A nonomino in the magnetic field B = 2

· · ■ ·
■ ■ ■ ■
■ ■ · ·
■ ■ · ·

These unit squares have the origin at the picture's lower left corner. Bound the lowest eigenvalue λ₁ of the continuum (−i∇ − A)², with curl A = B and hard walls.

Bounds, including that on |A|, are rounded outwards (lower ones down, upper ones up). Percentages come from the printed bounds.

The flux is 2×9/2π = 2.86 quanta. Take A = B(0.1x − 0.5y + 0.9, 0.5x − 0.1y − 0.7).

hull corner | A/B | squared
(0, 3) | (−0.6, −1) | 1.36
(0, 0) | (0.9, −0.7) | 1.3
(2, 0) | (1.1, 0.3) | 1.3
(4, 2) | (0.3, 1.1) | 1.3
(4, 3) | (−0.2, 1) | 1.04
(3, 4) | (−0.8, 0.4) | 0.8
(2, 4) | (−0.9, −0.1) | 0.82

So |A| ≤ 1.17B, and by the triangle inequality no √λₙ moves faster than 1.17 per unit of B. If the bound so carried for level n exceeds Ritz value n − 1, Lehmann–Goerisch restores tight lower bounds below n. Each step thus spends at least one level. At B = 0, where Lehmann–Goerisch starts the chain from Liu's bound on a higher level, 3.4760 ≤ λ₁ ≤ 3.4762. Each row carries one bound to the next field, checks it against the Ritz value below it, and encloses λ₁ there.

at the old B | new B | carried bound | Ritz | λ₁
λ₂₀ ≥ 38.75 | 0.02 | (√38.75 − 0.0234)² ≥ 38.45 | λ₁₉ ≤ 37.61 | 3.476 to 3.477
λ₁₉ ≥ 37.32 | 0.04 | (√37.32 − 0.0234)² ≥ 37.03 | λ₁₈ ≤ 36.22 | 3.476 to 3.477
λ₁₈ ≥ 35.92 | 0.3 | (√35.92 − 0.3042)² ≥ 32.36 | λ₁₇ ≤ 32.06 | 3.484 to 3.485
λ₁₇ ≥ 31.74 | 0.38 | (√31.74 − 0.0936)² ≥ 30.69 | λ₁₆ ≤ 30.01 | 3.489 to 3.490
λ₁₅ ≥ 29.47 | 0.48 | (√29.47 − 0.117)² ≥ 28.21 | λ₁₄ ≤ 27.79 | 3.496 to 3.498
λ₁₄ ≥ 27.62 | 0.54 | (√27.62 − 0.0702)² ≥ 26.88 | λ₁₃ ≤ 26.52 | 3.502 to 3.503
λ₁₃ ≥ 26.34 | 0.68 | (√26.34 − 0.1638)² ≥ 24.68 | λ₁₂ ≤ 24.40 | 3.517 to 3.518
λ₁₂ ≥ 24.22 | 0.82 | (√24.22 − 0.1638)² ≥ 22.63 | λ₁₁ ≤ 22.42 | 3.536 to 3.537
λ₁₁ ≥ 22.25 | 0.92 | (√22.25 − 0.117)² ≥ 21.15 | λ₁₀ ≤ 20.89 | 3.552 to 3.553
λ₁₀ ≥ 20.84 | 1.14 | (√20.84 − 0.2574)² ≥ 18.55 | λ₉ ≤ 18.48 | 3.593 to 3.594
λ₉ ≥ 18.37 | 1.28 | (√18.37 − 0.1638)² ≥ 16.99 | λ₈ ≤ 16.83 | 3.623 to 3.624
λ₈ ≥ 16.77 | 1.44 | (√16.77 − 0.1872)² ≥ 15.27 | λ₇ ≤ 15.14 | 3.662 to 3.663
λ₇ ≥ 15.08 | 1.52 | (√15.08 − 0.0936)² ≥ 14.36 | λ₆ ≤ 14.13 | 3.683 to 3.684
λ₆ ≥ 14.07 | 1.78 | (√14.07 − 0.3042)² ≥ 11.88 | λ₅ ≤ 11.69 | 3.759 to 3.760
λ₅ ≥ 11.65 | 1.88 | (√11.65 − 0.117)² ≥ 10.86 | λ₄ ≤ 10.73 | 3.791 to 3.793
λ₄ ≥ 10.67 | 2 | (√10.67 − 0.1404)² ≥ 9.772 | λ₃ ≤ 8.287 | 3.83293 to 3.83312

After 16 steps with 1281 quintic functions (5.2 s), 3.83293 ≤ λ₁ ≤ 3.83312, a width of 0.053% of the magnetic shift, which is about 3.83312 − 3.4760 = 0.35712. Also 6.354 ≤ λ₂ ≤ 6.356 and 8.275 ≤ λ₃ ≤ 8.287. The Landau bound λ₁ ≥ B reaches 52% of λ₁, and the diamagnetic bound, which is the field-free 3.4760, reaches 91%. Uncertified, the field-free state has the position covariance C ≈ [0.145, 0.019; 0.019, 0.308], so its shift B² det C/tr C ≈ 0.391 in the best linear gauge is 1.09 times the true one.